Order of two Bloch levels at Γ in a body-centred tetragonal lattice with space group I4₁/a

A particle in the infinite continuum has H = −∇² + V, with

V = −0.3 C₁ − 0.5 C₂
C₁ = cos 2x − cos 2y
C₂ = sin(2x + y) sin z − cos(x − 2y) cos z

The coordinates are the phases bᵢ·r of the conventional cell's reciprocal basis, so ∇² = ∂x² + ∂y² + 0.75∂z², with energies in units of ħ²b₁²/2m. Reciprocal vectors G = (h, j, l) have integer entries with h + j + l even, and |G|² = h² + j² + 0.75l².

At Bloch vector k = (0, 0, 0), sector A is odd under (x, y, z) → (−x, −y, −z) and (y + 3π/2, −x + π/2, −z + π/2). Sector B is even under (y + 3π/2, −x + π/2, −z + π/2), and odd under (−x, −y, −z). Bound their lowest levels, E_A and E_B, and Δ = E_B − E_A.

Bounds are rounded outwards (lower ones down, upper ones up). Percentages, and bounds on Δ for this V, come from the printed numbers.

Term by term V ≥ −(0.3×2 + 0.5×2) = −1.6, and subdividing the cell proves V ≥ v = −1.31.

Sector A has symmetrized waves of kinetic energy 1.75, 2, 5, …, of which twelve are needed.

function | kinetic energy t | mean square
f₁ = cos x sin z − sin y cos z | 1.75 | 1/2
f₂ = sin x cos y | 2 | 1/4
f₃ = cos x sin y cos 2z | 5 | 1/8
f₄ = sin(2x + y) cos z + cos(x − 2y) sin z | 5.75 | 1/2
f₅ = sin(2x − y) cos z − cos(x + 2y) sin z | 5.75 | 1/2
f₆ = cos 2x sin 2z + cos 2y sin 2z | 7 | 1/2
f₇ = cos 3x sin z + sin 3y cos z | 9.75 | 1/2
f₈ = sin(3x + y) − sin(x − 3y) | 10 | 1
f₉ = sin(3x − y) − sin(x + 3y) | 10 | 1
f₁₀ = sin 2x sin 2y sin 2z | 11 | 1/8
f₁₁ = sin(3x + y) cos 2z + sin(x − 3y) cos 2z | 13 | 1/2
f₁₂ = cos(3x + 2y) sin z + sin(2x − 3y) cos z | 13.75 | 1/2

C₁f₁ = (1/2) f₁ − (1/2) f₄ + (1/2) f₅ + (1/2) f₇
C₂f₁ = (1/2) f₂ − (1/2) f₃ − (1/4) f₆ + (1/4) f₈ − (1/2) f₁₀ − (1/4) f₁₁
Vf₁ = −0.15 f₁ − 0.25 f₂ + 0.25 f₃ + 0.15 f₄ − 0.15 f₅ + 0.125 f₆ − 0.15 f₇ − 0.125 f₈ + 0.25 f₁₀ + 0.125 f₁₁
C₁f₂ = −f₂ + (1/4) f₈ + (1/4) f₉
C₂f₂ = (1/4) f₁ − (1/4) f₅ − (1/4) f₇ − (1/4) f₁₂
Vf₂ = −0.125 f₁ + 0.3 f₂ + 0.125 f₅ + 0.125 f₇ − 0.075 f₈ − 0.075 f₉ + 0.125 f₁₂

So f₁ has energy θ = 1.75 − 0.15 = 1.6, and squared couplings (after normalization) w₂ = 0.25²/2 = 0.03125, w₃ = 0.25²/4 = 0.015625, w₄ = 0.15² = 0.0225, w₅ = 0.15² = 0.0225, w₆ = 0.125² = 0.015625, w₇ = 0.15² = 0.0225, w₈ = 0.125²×2 = 0.03125, w₁₀ = 0.25²/4 = 0.015625 and w₁₁ = 0.125² = 0.015625. Orthogonal to f₁ and f₂, H ≥ t + v ≥ 5 − 1.31 = 3.69. So E = 1.525 is a lower bound if the Schur complement of H − E on f₁ and f₂ is nonnegative. Each other function lowers that by at most the product of its couplings over t + v − E, which leaves 1/2 × [[a, b], [b, c]], with
a = 0.075 − 0.015625/2.165 − 0.045/2.915 − 0.015625/4.165 − 0.0225/6.915 − 0.03125/7.165 − 0.015625/8.165 − 0.015625/10.165 ≥ 0.0375
c = 0.3875 − 0.015625/2.915 − 0.015625/6.915 − 0.0225/7.165 − 0.015625/10.915 ≥ 0.3753
|b| = |−0.125 + 0.01875/2.915 + 0.01875/6.915 − 0.01875/7.165| ≤ 0.1185
As a > 0 and ac ≥ b², E_A ≥ 1.525. From above, f₁ + u f₂ has energy (1.6 − 0.25 u + 1.15 u²)/(1 + 0.5 u²), and u = 0.34 gives E_A ≤ 1.558.

Sector B starts at t = 1.75, 2, 3, …, of which twelve are needed.

function | t | mean square
g₁ = cos x sin z + sin y cos z | 1.75 | 1/2
g₂ = cos x sin y | 2 | 1/4
g₃ = sin x cos y cos 2z | 5 | 1/8
g₄ = sin(2x + y) cos z − cos(x − 2y) sin z | 5.75 | 1/2
g₅ = sin(2x − y) cos z + cos(x + 2y) sin z | 5.75 | 1/2
g₆ = cos 2x sin 2z − cos 2y sin 2z | 7 | 1/2
g₇ = cos 3x sin z − sin 3y cos z | 9.75 | 1/2
g₈ = sin(3x + y) + sin(x − 3y) | 10 | 1
g₉ = sin(3x − y) + sin(x + 3y) | 10 | 1
g₁₀ = cos 2x cos 2y sin 2z | 11 | 1/8
g₁₁ = sin(3x + y) cos 2z − sin(x − 3y) cos 2z | 13 | 1/2
g₁₂ = cos(3x + 2y) sin z − sin(2x − 3y) cos z | 13.75 | 1/2

C₁g₁ = (1/2) g₁ + (1/2) g₄ − (1/2) g₅ + (1/2) g₇
C₂g₁ = (1/2) g₂ − (1/2) g₃ + (1/4) g₆ + (1/4) g₈ − (1/2) g₁₀ − (1/4) g₁₁
Vg₁ = −0.15 g₁ − 0.25 g₂ + 0.25 g₃ − 0.15 g₄ + 0.15 g₅ − 0.125 g₆ − 0.15 g₇ − 0.125 g₈ + 0.25 g₁₀ + 0.125 g₁₁
C₁g₂ = g₂ + (1/4) g₈ − (1/4) g₉
C₂g₂ = (1/4) g₁ − (1/4) g₅ + (1/4) g₇ − (1/4) g₁₂
Vg₂ = −0.125 g₁ − 0.3 g₂ + 0.125 g₅ − 0.125 g₇ − 0.075 g₈ + 0.075 g₉ + 0.125 g₁₂

Here θ = 1.75 − 0.15 = 1.6, and w₂ = 0.25²/2 = 0.03125, w₃ = 0.25²/4 = 0.015625, w₄ = 0.15² = 0.0225, w₅ = 0.15² = 0.0225, w₆ = 0.125² = 0.015625, w₇ = 0.15² = 0.0225, w₈ = 0.125²×2 = 0.03125, w₁₀ = 0.25²/4 = 0.015625 and w₁₁ = 0.125² = 0.015625. Keeping g₁ and g₂, with E = 1.418 below 3 − 1.31:
a = 0.182 − 0.015625/2.272 − 0.045/3.022 − 0.015625/4.272 − 0.0225/7.022 − 0.03125/7.272 − 0.015625/8.272 − 0.015625/10.272 ≥ 0.1456
c = 0.141 − 0.015625/3.022 − 0.015625/7.022 − 0.0225/7.272 − 0.015625/11.022 ≥ 0.129
|b| = |−0.125 − 0.01875/3.022 − 0.01875/7.022 − 0.01875/7.272| ≤ 0.1365
As a > 0 and ac ≥ b², E_B ≥ 1.418. From above, g₁ + u g₂ has energy (1.6 − 0.25 u + 0.85 u²)/(1 + 0.5 u²), and u = 1.1 gives E_B ≤ 1.467.

So far −0.14 ≤ Δ ≤ −0.058, which already puts B lower. Now let P project on a sector's n functions of least kinetic energy, listed above or not. Ritz's upper bound ignores the rest. Schur's lower bound keeps the couplings to them, but lowers V to −1.31 among them. Aronszajn's lowers W = V + 1.31 ≥ 0 to WP(PWP)⁻¹PW, and also bounds the second level, which Temple's inequality needs.

sector | n | Ritz (upper) | Schur | Aronszajn | Temple | (upper − best lower)/splitting | time
A | 1 | 1.60 | 0.65 | 0.68 | no bound | 891% | 4 ms
A | 3 | 1.554 | 1.526 | 1.527 | 1.371 | 26% | 4 ms
A | 7 | 1.543 | 1.530 | 1.530 | 1.426 | 13% | 6 ms
A | 16 | 1.53278 | 1.53251 | 1.53251 | 1.52896 | 0.26% | 5 ms
A | 38 | 1.5325457 | 1.5325416 | 1.5325417 | 1.5324170 | 0.0039% | 9 ms
A | 84 | 1.53254189 | 1.53254188 | 1.53254188 | 1.53254184 | 9.7×10⁻⁶% | 20 ms
B | 1 | 1.60 | 0.65 | 0.68 | no bound | 891% | 5 ms
B | 3 | 1.467 | 1.418 | 1.421 | 0.816 | 45% | 5 ms
B | 7 | 1.447 | 1.426 | 1.427 | 1.051 | 19% | 5 ms
B | 16 | 1.4306 | 1.4291 | 1.4291 | 1.3906 | 1.5% | 6 ms
B | 38 | 1.4293215 | 1.4293122 | 1.4293123 | 1.4287489 | 0.0089% | 8 ms
B | 85 | 1.42931268 | 1.42931267 | 1.42931267 | 1.42931249 | 9.7×10⁻⁶% | 19 ms

Hence −0.10322922 ≤ Δ ≤ −0.10322920, and B is lower. Among all the levels at this k (uncertified), E_A is band 3 and E_B is band 2.

First-order perturbation theory gives Δ = 0, missing the splitting. Second order gives 1.6 − 0.03125/0.25 − 0.015625/3.25 − 0.045/4 − 0.015625/5.25 − 0.0225/8 − 0.03125/8.25 − 0.015625/9.25 − 0.015625/11.25 ≈ 1.446 for A, which is provably too low, by about 84% of |Δ|. For B it gives 1.6 − 0.03125/0.25 − 0.015625/3.25 − 0.045/4 − 0.015625/5.25 − 0.0225/8 − 0.03125/8.25 − 0.015625/9.25 − 0.015625/11.25 ≈ 1.446, which is provably too high, by about 16% of |Δ|.

By Hellmann–Feynman, ⟨C⟩ is a level's slope in that term's amplitude. The means in the converged states are uncertified.

term | mean in f₁ | in state A | in g₁ | in state B
C₁ | 1/2 | 0.51 | 1/2 | 0.79
C₂ | 0 | 0.21 | 0 | 0.42

Removing any one term leaves a proved |Δ| ≤ 0.000001.